Sum-rule bounds on the polarizability of H₂CAlH

H₂CAlH is planar (yz), with C–Al–H′ in that order along the twofold axis z. It has C–H = 1.10 Å, C–Al = 1.79 Å, Al–H′ = 1.57 Å and ∠HCAl = 123°. Ĥ is the Coulomb Hamiltonian of 8 electrons (14 more are frozen) in 8 orbitals: 6a₁² 2b₂² 7a₁² 2b₁² of Hartree–Fock (RHF) in aug-cc-pVDZ, and the 4 virtual combinations spanning their coupled response to an electric field along y. Its rounded integrals define a finite-basis problem, not the continuum one. Energies are in Eh, with totals counted from E(RHF) = −281.430 Eh. The Fock levels are 6a₁ −0.551, 2b₂ −0.526 (51% on C), 7a₁ −0.445 (43% on C), 2b₁ −0.266 (70% on C), v₁ 0.063, v₂ 0.180, v₃ 0.210 and v₄ 0.246. Percentages are uncertified weights of orbitals on sets of like atoms and, below, of vectors in excitations i → a of the RHF determinant (only the largest are listed).

ψ is the lowest of 480 ¹A₁ states (in C₂v). An excited state n, at ω above it, has strength s = |⟨n|Y|ψ⟩|², where Y sums the electrons' coordinates. Bound α_yy = 2Σs/ω in atomic units, from the sums m_k = Σsωᵏ, which are expectation values in ψ, and a sharp floor under ω. Bounds are rounded outwards. Widths are taken from the printed bounds; other table entries, intermediate steps and diagnostics use unrounded values.

Y takes ψ into 444 excited ¹B₂ states, as 27% 2b₁ → v₂, 26% 2b₂ → v₃ and 26% 6a₁ → v₁. The lowest (95% 2b₁ → v₂) has ω ≥ Δ = 0.266. Both ψ and Δ come from an untimed diagonalization, and are then verified. The sums are m₀ = 7.66261, m₁ = 3.35241, m₂ = 1.52269 and m₃ = 0.713739. Putting every ω at Δ gives Unsöld's α_yy ≤ 2m₀/Δ = 15.325/0.266 ≈ 57.7. The mean is a₁ = m₁/m₀ = 0.43750, so by convexity α_yy ≥ 15.325/0.43750 ≈ 35.0. With the variance b₁² = m₂/m₀ − a₁² ≈ 0.00731, the worst case is a 2×2 matrix with elements a₁, b₁ and a* that has one level at Δ. That needs a* = 0.266 + 0.00731/(0.43750 − 0.266) ≈ 0.3086, so α_yy ≤ 15.325/(0.43750 − 0.00731/0.3086) ≈ 37.1. From m₃ the true element is a₂ ≈ 0.4118, and 15.325/(0.43750 − 0.00731/0.4118) ≈ 36.50 is a lower bound again. In general the sums through m_2k fix k Lanczos steps, and α_yy = 2m₀/(a₁ − b₁²/(a₂ − b₂²/…)). As the derivatives of 1/ω alternate in sign, this is too low when cut off after a_k (Gauss), and too high when closed by the a* that puts a pole at Δ (Radau):
k | a_k | b_k | a* | α_yy ≥ | ≤ | width/middle
1 | 0.4375 | 0.08549 | 0.3086 | 35.0 | 37.1 | 5.8%
2 | 0.4118 | 0.2584 | 0.9132 | 36.50 | 36.85 | 0.95%
3 | 1.294 | 0.3597 | 0.6061 | 36.732 | 36.785 | 0.14%
4 | 0.9560 | 0.5303 | 1.070 | 36.763 | 36.777 | 0.038%
5 | 1.412 | 0.7190 | 1.775 | 36.7724 | 36.7760 | 0.0098%

The 5 steps take 2 ms. At k = 2, Gauss puts the rounded strengths 3.262 at 0.338 and 4.401 at 0.511, and Radau 1.352 at 0.266, 6.285 at 0.472 and 0.025 at 1.024. The uncertified spectrum's main lines are 1.15 at 0.267 (95% 2b₁ → v₂), 2.05 at 0.403 (88% 6a₁ → v₁) and 3.54 at 0.502 (68% 7a₁ → v₄). Radau's pole at Δ gives 28% of its bound, and the real level 23% of α_yy. The upper side has 21% of the unrounded slack. The oscillator strengths sum to 2m₁ = 6.70, against 8 active electrons.

For comparison, coupled Hartree–Fock with all electrons and all of aug-cc-pVDZ gives α_yy = 37.9 (uncertified). At a frequency ν < 0.266, 2/ω becomes 1/(ω − ν) + 1/(ω + ν). At k = 5, the ν² coefficient of α_yy lies in [256.42, 257.15], and α_yy(ν) in:
ν | k = 1 | k = 2 | k = 5
0.08 | [36.2, 39.0] | [38.08, 38.65] | [38.517, 38.528]
0.16 | [40.4, 46.8] | [43.9, 46.1] | [45.534, 45.631]
0.24 | [50.1, 95.8] | [60.9, 90.7] | [79.3, 85.3]

Changing C–Al from 1.79 Å, with new orbitals:
C–Al | Δ | m₀ | a₁ | b₁ | α_yy at k = 1 | at k = 5
1.60 Å | 0.284 | 7.425 | 0.4494 | 0.0794 | [33.0, 34.6] | [34.3104, 34.3139]
2.10 Å | 0.245 | 8.001 | 0.4169 | 0.0914 | [38.3, 41.2] | [40.8316, 40.8364]

So α_yy rises at each step from 1.60 Å to 2.10 Å.